A sum of squares for two coupled anharmonic coordinates

(a) A particle in two dimensions has H = −∇² + V with V = 2x⁴ − x²y²/2 + 2y⁴ + x²/2 + 9y² (ħ²/2m = 1). E₀ is its lowest energy. Enclose E₀ between a sum of squares and a Gaussian.
(b) As in (a), with V = 2x⁴ − 2x²y² + 2y⁴ + x²/2 + 9y².

Bounds are rounded outwards (lower ones down, upper ones up). Gaps and percentages come from the rounded numbers as printed.

(a) For any real vector field W, H = ΣAᵢ†Aᵢ + U with Aᵢ = ∂ᵢ + Wᵢ and U = V + div W − |W|². So E₀ ≥ min U.

W = (3x/2, 3y/2) has div W = 3 and |W|² = 9x²/4 + 9y²/4, so
  U = 2x⁴ − x²y²/2 + 2y⁴ − 7x²/4 + 27y²/4 + 3
    = 2(x² − 3y²/8 − 7/16)² + (55/32)(y² + 3/110)² + x²y² + 6y² + 1151/440
and E₀ ≥ 1151/440 > 2.615.

W = (7x/5, 3y) has div W = 22/5 and |W|² = 49x²/25 + 9y², so
  U = 2x⁴ − x²y²/2 + 2y⁴ − 73x²/50 + 22/5
    = 2(x² − 9y²/40 − 73/200)² + (1519/800)(y² − 151/1085)² + 2x²y²/5 + y²/5 + 127/31
and E₀ ≥ 127/31 > 4.096.

Upper bound. Let ψ² be Gaussian with variances (α, β) and mean 0, so that its kinetic energy is 1/(4α) + 1/(4β). Here ⟨V⟩ = 6α² − αβ/2 + 6β² + α/2 + 9β. With α = 1/4 and β = 1/6, E₀ ≤ (1 + 3/2) + (3/8 − 1/48 + 1/6 + 1/8 + 3/2) = 223/48 < 4.646.

So 4.096 ≤ E₀ ≤ 4.646, a gap of 12% of the zero-point energy. Numerically (uncertified) E₀ ≈ 4.6043. On the same scale the lower bounds 2.615 and 4.096 miss it by 43% and 11%, and the upper by 0.91%.

(b) W = (3x/2, 3y/2) has div W = 3 and |W|² = 9x²/4 + 9y²/4, so
  U = 2x⁴ − 2x²y² + 2y⁴ − 7x²/4 + 27y²/4 + 3
    = 2(x² − y² − 7/16)² + 2x²y² + 5y² + 335/128
and E₀ ≥ 335/128 > 2.617.

W = (4x/3, 3y) has div W = 13/3 and |W|² = 16x²/9 + 9y², so
  U = 2x⁴ − 2x²y² + 2y⁴ − 23x²/18 + 13/3
    = 2(x² − y²/2 − 23/72)² + (3/2)(y² − 23/108)² + 7895/1944
and E₀ ≥ 7895/1944 > 4.061.

Upper bound. Here ⟨V⟩ = 6α² − 2αβ + 6β² + α/2 + 9β. With α = 1/4 and β = 1/6, E₀ ≤ (1 + 3/2) + (3/8 − 1/12 + 1/6 + 1/8 + 3/2) = 55/12 < 4.584.

So 4.061 ≤ E₀ ≤ 4.584, a gap of 12% of the zero-point energy. Numerically (uncertified) E₀ ≈ 4.5388. On the same scale the lower bounds 2.617 and 4.061 miss it by 42% and 11%, and the upper by 1.0%.